Ising model on the maple-leaf lattice: how to share the energy among clusters

The infinite maple-leaf lattice consists of the integer points (x, y) with x + 3y not divisible by 7, with metric R² = x² + xy + y². Each site has a spin σ = ±1, and H = Σ J σᵢσⱼ − Σ h σᵢ, counting each pair once, with couplings labelled by symmetry class.

class | R² | example | pairs per site
1 | 1 | (1,0) to (2,0) | 1
1′ | 1 | (1,0) to (0,1) | 1
1″ | 1 | (0,1) to (1,1) | 1/2
2 | 3 | (−1,0) to (0,1) | 1

Bound the ground-state energy per site, E₀, for (J₁, J₁′, J₁″, J₂, h) = (3, −2, −3, 1, 3), (10, 3, 6, 5, 12) and (4, −4, 3, 1, 6).

With spatial averages M = ⟨σ⟩ and C = ⟨σᵢσⱼ⟩, the energy per site is E = J₁C₁ + J₁′C₁′ + (1/2)J₁″C₁″ + J₂C₂ − hM. If a cluster's energy ε averages to E over its symmetry images, then E₀ ≥ min ε. Equal shares divide each coefficient by the number of such terms in the cluster. Optimized shares, from a linear program, move weight between terms that are congruent under the lattice's symmetries. Consistent marginals also allow differences of congruent products that are not in H, which average to zero too. Every bound is checked exactly on all states. The clusters need not be nested, and a site's letter also stands for its value.

sites | cluster | terms in M, C₁, C₁′, C₁″, C₂ | states up to symmetry
4 | a (1,−1), b (1,0), c (0,1), d (1,1) | 4, 1, 2, 1, 1 | 16
6 | a (1,0), b (−1,1), c (0,1), d (1,1), e (2,1), f (0,2) | 6, 2, 4, 1, 2 | 36
9 | a (1,−1), b (2,−1), c (1,0), d (2,0), e (3,0), f (0,1), g (1,1), k (2,1), l (0,2) | 9, 6, 6, 3, 3 | 176
12 | a (2,0), b (0,1), c (1,1), d (2,1), e (3,1), f (0,2), g (2,2), k (−1,3), l (0,3), m (1,3), o (2,3), p (0,4) | 12, 6, 6, 6, 6 | 700

The 4-site cluster can be checked by hand. The table below lists its states up to symmetry, with their sums of the terms in M, C₁, C₁′, C₁″, C₂, and their energies.
For (3, −2, −3, 1, 3), equal shares for (M, C₁, C₁′, C₁″, C₂) are (−3/4, 3, −1, −3/2, 1), which gives ε₁ ≥ −11/2. Adding −(3/4)bc + (3/4)ab, which averages to 0, gives ε₁′ ≥ −4.
For (10, 3, 6, 5, 12), equal shares are (−3, 10, 3/2, 3, 5), which gives ε₂ ≥ −18. Adding (3/2)bc − (3/2)ab, which averages to 0, gives ε₂′ ≥ −15.
For (4, −4, 3, 1, 6), equal shares are (−3/2, 4, −2, 3/2, 1), which gives ε₃ ≥ −23/2. Adding −(3/2)d + (3/2)a, which averages to 0, gives ε₃′ ≥ −17/2.

abcd | sums of its terms | 4ε₁ | 2ε₁′ | 2ε₂ | ε₂′ | 2ε₃ | 2ε₃′
++++ | 4, 1, 2, 1, 1 | −10 | −5 | 18 | 9 | −7 | −7
+++− | 2, −1, 2, −1, 1 | −16 | −8 | −22 | −11 | −23 | −17
++−+ | 2, 1, 0, −1, −1 | 8 | 7 | −8 | −7 | −3 | −3
++−− | 0, −1, 0, 1, −1 | −22 | −8 | −24 | −15 | −7 | −1
+−++ | 2, −1, −2, 1, 1 | −12 | −6 | −22 | −11 | −1 | −1
+−+− | 0, 1, −2, −1, 1 | 30 | 15 | 18 | 9 | 15 | 21
+−−+ | 0, −1, 0, −1, −1 | −10 | −8 | −36 | −15 | −13 | −13
+−−− | −2, 1, 0, 1, −1 | 8 | 1 | 28 | 17 | 15 | 21
−+++ | 2, 1, 0, 1, −1 | −4 | −5 | 4 | 5 | 3 | −3
−++− | 0, −1, 0, −1, −1 | −10 | −8 | −36 | −15 | −13 | −13
−+−+ | 0, 1, −2, −1, 1 | 30 | 15 | 18 | 9 | 15 | 9
−+−− | −2, −1, −2, 1, 1 | 0 | 0 | 2 | 1 | 11 | 11
−−++ | 0, −1, 0, 1, −1 | −22 | −8 | −24 | −15 | −7 | −13
−−+− | −2, 1, 0, −1, −1 | 20 | 13 | 16 | 5 | 9 | 9
−−−+ | −2, −1, 2, −1, 1 | −4 | −2 | 2 | 1 | −11 | −17
−−−− | −4, 1, 2, 1, 1 | 14 | 7 | 66 | 33 | 17 | 17

For (3, −2, −3, 1, 3), take σ = −1 only where 2x − y ≡ 1, 6, 9, 12 mod 14 (12-site cell). Its moments (M, C₁, C₁′, C₁″, C₂) are (1/3, −1/3, 1/3, 1/3, −1/3), so E₀ ≤ −7/2. The table gives a lowest state of each cluster under equal shares, and its lower bounds. Gaps, in brackets, are relative to the ordering energy (a uniformly random configuration’s energy minus this one’s), 7/2. Consistent marginals gain nothing over optimized shares on these clusters. An entry “same” repeats the bound to its left.

sites | lowest state | equal | optimized
4 | ++−− | −11/2 (57%) | −4 (14%)
6 | −++++− | −13/2 (86%) | −4 (14%)
9 | −+++−+−+− | −23/6 (9.5%) | −7/2
12 | ++++++++−−−+ | −7/2 | same

So E₀ = −7/2. On 4 sites equal shares pick ++−−, which, averaged over the cluster's symmetries, gives ⟨ab⟩ = 1 but ⟨bc⟩ = −1, although these are congruent.

For (10, 3, 6, 5, 12), take σ = −1 only at (0,−5), (−1,−3), (0,−3), (2,−2), (0,−1), (5,−1), (−2,0), (2,0), (3,0), (5,0), (0,1), (5,1), (−2,2), (0,2), (2,2), (3,3), (−1,4), (0,4), (4,4), (1,5), (2,6), with periods (−3,8), (8,2) (60-site cell). Its moments are (3/10, −1/3, 0, −4/15, −1/3), so E₀ ≤ −47/5. Gaps, in brackets, are relative to the ordering energy, 47/5.

sites | lowest state | equal | optimized | marginals
4 | +−−+ | −18 (91%) | −15 (60%) | same
6 | +−+−+− | −18 (91%) | −15 (60%) | same
9 | +−+++−−−+ | −14 (49%) | −95/9 (12%) | −31/3 (9.9%)
12 | ++−+−−++−+−− | −35/3 (24%) | same | same

So −31/3 ≤ E₀ ≤ −47/5. On 9 sites optimized shares still allow ++−++−+−+ (1/3), ++−+−−+−+ (1/3) and −++−−+−+− (1/3), which give ⟨acd⟩ = −1/3 but ⟨abd⟩ = 5/9.

For (4, −4, 3, 1, 6), take σ = −1 only where x − 4y ≡ 1, 4, 5, 16, 17, 20 mod 21 (18-site cell). Its moments are (1/3, −1/3, 1, −1/3, 1), so E₀ ≤ −41/6. Gaps, in brackets, are relative to the ordering energy, 41/6. Consistent marginals gain nothing over optimized shares on these clusters.

sites | lowest state | equal | optimized
4 | +++− | −23/2 (68%) | −17/2 (24%)
6 | +++−+− | −19/2 (39%) | −17/2 (24%)
9 | +−++++−−− | −43/6 (4.9%) | −41/6
12 | ++−−+−−+−−++ | −17/2 (24%) | same

So E₀ = −41/6. On 4 sites equal shares pick +++−, which gives ⟨a⟩ = 1 but ⟨d⟩ = −1.

The linear programs for the two largest clusters took 0.06 s on 9 sites and 0.2 s on 12 sites.